Four particles on a line with contact forces, of masses 1, 1, 1 and 1

In the 1D continuum (ħ = 1), four particles with masses 1, 1, 1 and 1 have
H = p₁²/2 + p₂²/2 + p₃²/2 + p₄²/2 − δ(x₁₂) − 6δ(x₁₃) − δ(x₁₄) − 6δ(x₂₃) − δ(x₂₄) − 2δ(x₃₄).
E is the bottom of the spectrum at zero total momentum, with no exchange symmetry imposed. Here xᵢⱼ = xᵢ − xⱼ.

Final and intermediate bounds are rounded outwards (lower ones down, upper ones up). Percentage gaps come from the printed bounds.

1. Pairs. If the momentum k is conjugate to a separation x, the lowest level of ak² − gδ(x) is −g²/(4a). A sum of such terms is at least the sum of their minima, and repulsions can be dropped. If each particle splits its kinetic energy equally among its pairs, they get a = 1/3, 1/3, 1/3, 1/3, 1/3, 1/3, and E ≥ −(3/(1/3) + 2·36/(1/3) + 4/(1/3))/4 = −59.25.

2. Local energy. The kinks of ψ = exp(−(1/2)(|x₁₂| + 6|x₁₃| + |x₁₄| + 6|x₂₃| + |x₂₄| + 2|x₃₄|)) cancel every δ. With the particles in a given order, ψ decays along each gap at a rate that sums the coefficients across it. Let Q = Σ (change of rate at a particle)²/(its mass). With rates in units of 1/2, Hψ/ψ = −(1/8)Q. Up to symmetry the orders are
1234: rates 8, 14, 4; Q = 8² + 6² + 10² + 4² = 216
1243: rates 8, 14, 14; Q = 8² + 6² + 14² = 296
1324: rates 8, 10, 4; Q = 8² + 2² + 6² + 4² = 120
1342: rates 8, 10, 8; Q = 8² + 2² + 2² + 8² = 136
1423: rates 8, 10, 14; Q = 8² + 2² + 4² + 14² = 280
3124: rates 14, 10, 4; Q = 14² + 4² + 6² + 4² = 264
By Barta's inequality the worst order, 1243, gives E ≥ −(1/8)·296 = −37.

3. The same ψ as a trial state. An order's weight is its relative multiplicity (1 unless marked) over the product of its rates:
Σ weights = 1/448 + 1/1568 + 1/320 + 1/640 + 1/1120 + 1/560 = 321/31360 ≤ 0.010236,
Σ weights·Q = 216/448 + 296/1568 + 120/320 + 136/640 + 280/1120 + 264/560 = 7761/3920 ≥ 1.9798,
so E ≤ −(1/8)·1.9798/0.010236 ≤ −24.17.

Result: −37 ≤ E ≤ −24.17. Relative to the trial state's total binding, 24.17, the gaps are 145% (equal shares) and 53.1% (local energy). Orders equivalent to 1243 hold 6.2% of ψ², and those equivalent to 1324, with the largest weight, hold 30.5%.

The same argument bounds each pair of fragments. Their largest Q add up to one of these values, each shown for one split:
234 and 1: 7² + 1² + 8² = 114
124 and 3: 2² + 2² = 8
123 and 4: 7² + 5² + 12² = 218
34 and 12: 2² + 2² + 1² + 1² = 10
24 and 13: 1² + 1² + 6² + 6² = 74
So the break-up threshold is at least −(1/8)·218 = −27.25, which is too low for −24.17 to prove binding.

Second case. Four particles with masses 1, 1, 1 and 1 have
H = p₁²/2 + p₂²/2 + p₃²/2 + p₄²/2 − 4δ(x₁₂) − δ(x₁₃) − 6δ(x₁₄) − 4δ(x₂₃) − 6δ(x₂₄) − 2δ(x₃₄).

1. Pairs. If each particle splits its kinetic energy equally among its pairs, they get a = 1/3, 1/3, 1/3, 1/3, 1/3, 1/3, and E ≥ −(2·16/(1/3) + 1/(1/3) + 2·36/(1/3) + 4/(1/3))/4 = −81.75.

2. Local energy. The kinks of ψ = exp(−(1/2)(4|x₁₂| + |x₁₃| + 6|x₁₄| + 4|x₂₃| + 6|x₂₄| + 2|x₃₄|)) cancel every δ. With rates in units of 1/2, Hψ/ψ = −(1/8)Q. Up to symmetry the orders are
1234: rates 11, 17, 14; Q = 11² + 6² + 3² + 14² = 362
1243: rates 11, 17, 7; Q = 11² + 6² + 10² + 7² = 306
1324: rates 11, 16, 14; Q = 11² + 5² + 2² + 14² = 346
1342: rates 11, 16, 14; Q = 11² + 5² + 2² + 14² = 346
1423: rates 11, 13, 7; Q = 11² + 2² + 6² + 7² = 210
1432: rates 11, 13, 14; Q = 11² + 2² + 1² + 14² = 322
2134: rates 14, 17, 14; Q = 14² + 3² + 3² + 14² = 410
2143: rates 14, 17, 7; Q = 14² + 3² + 10² + 7² = 354
2314: rates 14, 13, 14; Q = 14² + 1² + 1² + 14² = 394
2413: rates 14, 16, 7; Q = 14² + 2² + 9² + 7² = 330
3124: rates 7, 16, 14; Q = 7² + 9² + 2² + 14² = 330
3214: rates 7, 13, 14; Q = 7² + 6² + 1² + 14² = 282
By Barta's inequality the worst order, 2134, gives E ≥ −(1/8)·410 = −51.25.

3. The same ψ as a trial state.
Σ weights = 1/2618 + 1/1309 + 1/2464 + 1/2464 + 1/1001 + 1/2002 + 1/3332 + 1/1666 + 1/2548 + 1/1568 + 1/1568 + 1/1274 ≤ 0.0068094,
Σ weights·Q = 362/2618 + 306/1309 + 346/2464 + 346/2464 + 210/1001 + 322/2002 + 410/3332 + 354/1666 + 394/2548 + 330/1568 + 330/1568 + 282/1274 ≥ 2.1559,
so E ≤ −(1/8)·2.1559/0.0068094 ≤ −39.57.

Result: −51.25 ≤ E ≤ −39.57. Relative to the trial state's total binding, 39.57, the gaps are 107% (equal shares) and 29.5% (local energy). Orders equivalent to 2134 hold 4.4% of ψ², and those equivalent to 1423, with the largest weight, hold 14.7%.

The same argument bounds each pair of fragments. Their largest Q add up to one of these values, each shown for one split:
234 and 1: 10² + 2² + 8² = 168
134 and 2: 7² + 1² + 8² = 114
124 and 3: 10² + 2² + 12² = 248
123 and 4: 5² + 3² + 8² = 98
34 and 12: 2² + 2² + 4² + 4² = 40
24 and 13: 6² + 6² + 1² + 1² = 74
23 and 14: 4² + 4² + 6² + 6² = 104
So the break-up threshold is at least −(1/8)·248 = −31, and the cluster is bound by at least 8.57.

Third case. Four particles with masses 1, 1, 1 and 1 have
H = p₁²/2 + p₂²/2 + p₃²/2 + p₄²/2 − 4δ(x₁₂) − 2δ(x₁₃) − δ(x₂₃) − 2δ(x₂₄) − 2δ(x₃₄).

1. Pairs. If each particle splits its kinetic energy equally among its attractive pairs, they get a = 5/12, 5/12, 1/3, 5/12, 5/12, and E ≥ −(16/(5/12) + 3·4/(5/12) + 1/(1/3))/4 = −17.55.

2. Local energy. The kinks of ψ = exp(−(1/2)(4|x₁₂| + 2|x₁₃| + |x₂₃| + 2|x₂₄| + 2|x₃₄|)) cancel every δ. With rates in units of 1/2, Hψ/ψ = −(1/8)Q. Up to symmetry the orders are
1234: rates 6, 5, 4; Q = 6² + 1² + 1² + 4² = 54
1243: rates 6, 5, 5; Q = 6² + 1² + 5² = 62
1324: rates 6, 7, 4; Q = 6² + 1² + 3² + 4² = 62
1342: rates 6, 7, 7; Q = 6² + 1² + 7² = 86
1423: rates 6, 10, 5; Q = 6² + 4² + 5² + 5² = 102
1432: rates 6, 10, 7; Q = 6² + 4² + 3² + 7² = 110
2134: rates 7, 5, 4; Q = 7² + 2² + 1² + 4² = 70
2143: rates 7, 5, 5; Q = 7² + 2² + 5² = 78
2314: rates 7, 10, 4; Q = 7² + 3² + 6² + 4² = 110
2413: rates 7, 7, 5; Q = 7² + 2² + 5² = 78
3124: rates 5, 7, 4; Q = 5² + 2² + 3² + 4² = 54
3214: rates 5, 10, 4; Q = 5² + 5² + 6² + 4² = 102
By Barta's inequality a worst order, 1432, gives E ≥ −(1/8)·110 = −13.75.

3. The same ψ as a trial state.
Σ weights = 1/120 + 1/150 + 1/168 + 1/294 + 1/300 + 1/420 + 1/140 + 1/175 + 1/280 + 1/245 + 1/140 + 1/200 = 461/7350 ≤ 0.062722,
Σ weights·Q = 54/120 + 62/150 + 62/168 + 86/294 + 102/300 + 110/420 + 70/140 + 78/175 + 110/280 + 78/245 + 54/140 + 102/200 ≥ 4.6794,
so E ≤ −(1/8)·4.6794/0.062722 ≤ −9.32.

Result: −13.75 ≤ E ≤ −9.32. Relative to the trial state's total binding, 9.32, the gaps are 88.3% (equal shares) and 47.5% (local energy). Orders equivalent to 1432 hold 3.8% of ψ², and those equivalent to 1234, with the largest weight, hold 13.3%.

The same argument bounds each pair of fragments. Their largest Q add up to one of these values, each shown for one split:
234 and 1: 3² + 1² + 4² = 26
134 and 2: 2² + 2² + 4² = 24
124 and 3: 4² + 2² + 6² = 56
123 and 4: 6² + 1² + 5² = 62
34 and 12: 2² + 2² + 4² + 4² = 40
24 and 13: 2² + 2² + 2² + 2² = 16
23 and 14: 1² + 1² = 2
So the break-up threshold is at least −(1/8)·62 = −7.75, and the cluster is bound by at least 1.57.